Twelve quantum particles joined as an icosahedron: bounds from springs

Twelve distinguishable particles of mass 1, except that number 12 has mass 10, move in the one-dimensional continuum at zero total momentum. They are bonded along 1–2, 1–6, 1–7, 1–8, 1–11, 2–3, 2–6, 2–8, 2–12, 3–4, 3–8, 3–9, 3–12, 4–5, 4–9, 4–10, 4–12, 5–6, 5–10, 5–11, 5–12, 6–11, 6–12, 7–8, 7–9, 7–10, 7–11, 8–9, 9–10, 10–11, and H = Σpᵢ²/2mᵢ + Σ_bonds v(r), with ħ = 1. Bound the ground-state energy E for v = ln r and v = r⁶.

Bounds are rounded outwards (lower ones down, upper ones up), and the constants in their formulas in the safe direction. Percentages come from the printed numbers.

If the kinetic energy is at least Σap², with each p conjugate to its bond, then E is at least the sum of the lowest levels e(a) of ap² + v. The naive split divides each particle's 1/2m equally among its bonds. Any springs kr²/2 on the bonds give a split that wastes nothing: if their ground state has ⟨r²⟩ = (1/2)D on a bond, then a = kD²/2 and p = Σₗ⟨rₗ·r⟩pₗ/⟨r²⟩ (optimized Hall–Post). In the tables D, a and e are rounded down in turn, and sums count each bond of a row. For k = 1 the normal modes' z = ω² solve (z − 6)⁴(z² − 10z + 20)²(2z³ − 23z² + 70z − 42) = 0, and are 0.792, 2.76, 2.76, 3.89, 6, 6, 6, 6, 6.82, 7.24, 7.24, so Σω = ΣD ≈ 24.0.
bonds | naive a | D | a
1–2, 1–6, 2–8, 3–8, 3–9, 4–9, 4–10, 5–10, 5–11, 6–11 | 1/10 + 1/10 = 1/5 | 0.8404 | 0.3531
1–7, 7–8, 7–9, 7–10, 7–11 | 1/10 + 1/10 = 1/5 | 0.8432 | 0.3554
1–8, 1–11, 8–9, 9–10, 10–11 | 1/10 + 1/10 = 1/5 | 0.8434 | 0.3556
2–3, 2–6, 3–4, 4–5, 5–6 | 1/10 + 1/10 = 1/5 | 0.8434 | 0.3556
2–12, 3–12, 4–12, 5–12, 6–12 | 1/10 + 1/100 = 11/100 | 0.5840 | 0.1705

For v = ln r, scaling gives e(a) ≥ −0.529838 + (ln a)/2. The best springs obey k ∝ 1/D, solved by iteration (0.2 s) and rounded.
bond | naive e | e at k = 1 | tuned k | D | a | e
1–2 (×10) | −1.335 | −1.0504 | 0.63 | 1.0398 | 0.3405 | −1.0686
1–7 (×5) | −1.335 | −1.0471 | 0.6 | 1.0810 | 0.3505 | −1.0541
1–8 (×5) | −1.335 | −1.0469 | 0.61 | 1.0733 | 0.3513 | −1.0529
2–3 (×5) | −1.335 | −1.0469 | 0.65 | 1.0021 | 0.3263 | −1.0899
2–12 (×5) | −1.634 | −1.4144 | 1 | 0.6523 | 0.2127 | −1.3038
Summing over bonds gives E ≥ −41.545 (naive), −33.2805 (k = 1) and −33.1895 (tuned k). Parabolas α + 9.38 kr²/2 that touch v lie above it, so envelope theory gives Σα + (1/2)Σω ≤ −42.678 + 9.794 × √9.38, and E ≤ −12.682. A Gaussian with variances sD has ⟨H⟩ ≤ 2.4484/s + 15 ln s − 19.550, so E ≤ −31.739 at s = 0.163. Write it as exp(−ρ²/4s). Any function of this hyperradius ρ sees at most −0.89033∇² + 30 ln ρ − 54.113 in 11 dimensions, the operator that reproduces those terms, so E ≤ −31.959.
Thus −33.1895 ≤ E ≤ −31.959. Relative to ⟨T⟩ = 15, the three splits fall short by 64%, 8.8% and 8.2%, and the envelope misses by 129%. Tuning the springs closes 7% of the gap left at k = 1.

For v = r⁶, scaling gives e(a) ≥ 1.1448 a^(3/4). The best springs obey k ∝ D², solved by iteration (0.2 s) and rounded.
bond | naive e | e at k = 1 | tuned k | D | a | e
1–2 (×10) | 0.342 | 0.5243 | 0.96 | 0.8698 | 0.3631 | 0.5354
1–7 (×5) | 0.342 | 0.5269 | 0.95 | 0.8655 | 0.3558 | 0.5273
1–8 (×5) | 0.342 | 0.5271 | 0.95 | 0.8652 | 0.3555 | 0.5270
2–3 (×5) | 0.342 | 0.5271 | 1 | 0.8864 | 0.3928 | 0.5680
2–12 (×5) | 0.218 | 0.3037 | 0.57 | 0.6729 | 0.1290 | 0.2464
Summing over bonds gives E ≥ 9.640 (naive), 14.6670 (k = 1) and 14.6975 (tuned k). Parabolas α + 1.09 kr²/2 that touch v lie below it, so envelope theory gives Σα + (1/2)Σω ≥ −3.999 + 11.460 × √1.09, and E ≥ 7.965. A Gaussian with variances sD has ⟨H⟩ ≤ 2.8652/s + 271.02 s³, so E ≤ 15.680 at s = 0.244. Functions of its hyperradius see at most −1.0419∇² + 0.12635 ρ⁶ in 11 dimensions, so E ≤ 15.397.
Thus 14.6975 ≤ E ≤ 15.397. Relative to the best upper bound, the three splits fall short by 37%, 4.7% and 4.5%, and the envelope misses by 48%. Tuning the springs closes 4% of the gap left at k = 1.